Order of two Bloch levels at Z in a tetragonal lattice with space group P4/nmm

A particle in the infinite continuum has H = −∇² + V, with

V = 0.5 C₁ + 1.5 C₂
C₁ = sin x sin z + sin y sin z
C₂ = sin x sin y cos z

The coordinates are the phases bᵢ·r of the cell's reciprocal basis, so ∇² = ∂x² + ∂y² + 0.75∂z², with energies in units of ħ²b₁²/2m. Reciprocal vectors G = (h, j, l) have integer entries, and |G|² = h² + j² + 0.75l².

At Bloch vector k = (0, 0, 1/2), sector A is even under (x, y, z) → (−x + π, y, z), (x + π, y + π, −z) and (y, x, z). Sector B is even under (−x + π, y, z) and (−y + π, −x + π, z), and odd under (−x, y + π, −z). Bound their lowest levels, E_A and E_B, and Δ = E_B − E_A.

Bounds are rounded outwards (lower ones down, upper ones up), and each term in a sum's upper bound is rounded up. Percentages, and bounds on Δ for this V, come from the printed numbers.

Term by term V ≥ −(0.5×2 + 1.5×1) = −2.5, and subdividing the cell proves V ≥ v = −1.81.

Sector A has symmetrized waves of kinetic energy 0.1875, 1.1875, 1.6875, …, of which five are needed.

function | kinetic energy t | mean square
f₁ = cos(z/2) | 0.1875 | 1/2
f₂ = sin x sin(z/2) + sin y sin(z/2) | 1.1875 | 1/2
f₃ = sin x sin y cos(z/2) | 2.1875 | 1/8
f₄ = sin x sin(3z/2) + sin y sin(3z/2) | 2.6875 | 1/2
f₅ = sin x sin y cos(3z/2) | 3.6875 | 1/8

C₁f₁ = (1/2) f₂ + (1/2) f₄
C₂f₁ = (1/2) f₃ + (1/2) f₅
Vf₁ = 0.25 f₂ + 0.75 f₃ + 0.25 f₄ + 0.75 f₅

So f₁ has energy θ = 0.1875, and squared couplings (after normalization) w₂ = 0.25² = 0.0625, w₃ = 0.75²/4 = 0.140625, w₄ = 0.25² = 0.0625 and w₅ = 0.75²/4 = 0.140625. W = V − v is nonnegative with mean 1.81 in f₁, so Cauchy–Schwarz gives W ≥ |Wf₁⟩⟨Wf₁|/⟨f₁, Wf₁⟩ (Aronszajn). This rank-one term lifts the lowest level of −∇² + v from −1.6225 to at least E, for any E between that and the next level, −0.6225, at which Σ w/(t + v − E) ≤ 1.81²/(E + 1.6225) − 1.81. At E = −0.67 the left side is 0.0625/0.0475 + 0.140625/1.0475 + 0.0625/1.5475 + 0.140625/2.5475 ≤ 1.316 + 0.135 + 0.041 + 0.056 = 1.548 and the right is at least 1.629, so E_A ≥ −0.67. V averages 0 in f₃, so f₁ + u f₃ has energy (0.1875 + 0.375 u + 0.546875 u²)/(1 + 0.25 u²), and u = −0.36 gives E_A ≤ 0.12.

Sector B starts at t = 0.1875, 1.1875, 1.6875, …, of which five are needed.

function | t | mean square
g₁ = sin(z/2) | 0.1875 | 1/2
g₂ = sin x cos(z/2) + sin y cos(z/2) | 1.1875 | 1/2
g₃ = sin x sin y sin(z/2) | 2.1875 | 1/8
g₄ = sin x cos(3z/2) + sin y cos(3z/2) | 2.6875 | 1/2
g₅ = sin x sin y sin(3z/2) | 3.6875 | 1/8

C₁g₁ = (1/2) g₂ − (1/2) g₄
C₂g₁ = −(1/2) g₃ + (1/2) g₅
Vg₁ = 0.25 g₂ − 0.75 g₃ − 0.25 g₄ + 0.75 g₅

Here θ = 0.1875, and w₂ = 0.25² = 0.0625, w₃ = 0.75²/4 = 0.140625, w₄ = 0.25² = 0.0625 and w₅ = 0.75²/4 = 0.140625. Now W has mean 1.81, and E = −0.67 lies between −1.6225 and −0.6225. The sum is 0.0625/0.0475 + 0.140625/1.0475 + 0.0625/1.5475 + 0.140625/2.5475 ≤ 1.316 + 0.135 + 0.041 + 0.056 = 1.548, against 1.81²/0.9525 − 1.81 ≥ 1.629, so E_B ≥ −0.67. V averages 0 in g₃, so g₁ + u g₃ has energy (0.1875 − 0.375 u + 0.546875 u²)/(1 + 0.25 u²), and u = 0.36 gives E_B ≤ 0.12.

So far −0.79 ≤ Δ ≤ 0.79, which leaves the order open. Now let P project on a sector's n functions of least kinetic energy, listed above or not. Ritz's upper bound ignores the rest. Schur's lower bound keeps the couplings to them, but lowers V to −1.81 among them. Aronszajn's lowers W = V + 1.81 ≥ 0 to WP(PWP)⁻¹PW, and also bounds the second level, which Temple's inequality needs.

sector | n | Ritz (upper) | Schur | Aronszajn | Temple | (upper − best lower)/splitting | time
A | 1 | 0.19 | −0.72 | −0.67 | no bound | 3619% | 4 ms
A | 3 | 0.10 | −0.22 | −0.14 | −1.62 | 1010% | 4 ms
A | 7 | 0.0050 | −0.0003 | 0.0000 | −0.0341 | 21% | 4 ms
A | 17 | 0.00149 | 0.00123 | 0.00123 | −0.00234 | 1.1% | 5 ms
A | 39 | 0.00127384 | 0.00127320 | 0.00127321 | 0.00125536 | 0.0027% | 7 ms
A | 86 | 0.00127327 | 0.00127326 | 0.00127326 | 0.00127325 | 4.2×10⁻⁵% | 13 ms
B | 1 | 0.19 | −0.72 | −0.67 | no bound | 3619% | 4 ms
B | 3 | 0.15 | −0.29 | −0.20 | −0.77 | 1473% | 4 ms
B | 7 | −0.0182 | −0.0238 | −0.0235 | −0.0390 | 22% | 4 ms
B | 17 | −0.02191 | −0.02260 | −0.02258 | −0.02607 | 2.8% | 4 ms
B | 39 | −0.02248864 | −0.02248947 | −0.02248946 | −0.02249962 | 0.0035% | 6 ms
B | 86 | −0.02248940 | −0.02248941 | −0.02248941 | −0.02248941 | 4.2×10⁻⁵% | 12 ms

Hence −0.02376268 ≤ Δ ≤ −0.02376266, and B is lower. Among all the levels at this k (uncertified), E_A is band 2 and E_B is band 1.

First-order perturbation theory gives Δ = 0, missing the splitting. Second order gives 0.1875 − 0.0625/1 − 0.140625/2 − 0.0625/2.5 − 0.140625/3.5 ≈ −0.0105 for A, which is provably too low, by about 50% of |Δ|. For B it gives 0.1875 − 0.0625/1 − 0.140625/2 − 0.0625/2.5 − 0.140625/3.5 ≈ −0.0105, which is provably too high, by about 50% of |Δ|.

By Hellmann–Feynman, ⟨C⟩ is a level's slope in that term's amplitude. Every term has mean 0 in f₁ and g₁. The means in the converged states are uncertified.

term | mean in state A | in state B
C₁ | −0.31 | −0.38
C₂ | −0.14 | −0.16

Removing any one term leaves a proved |Δ| ≤ 0.000001.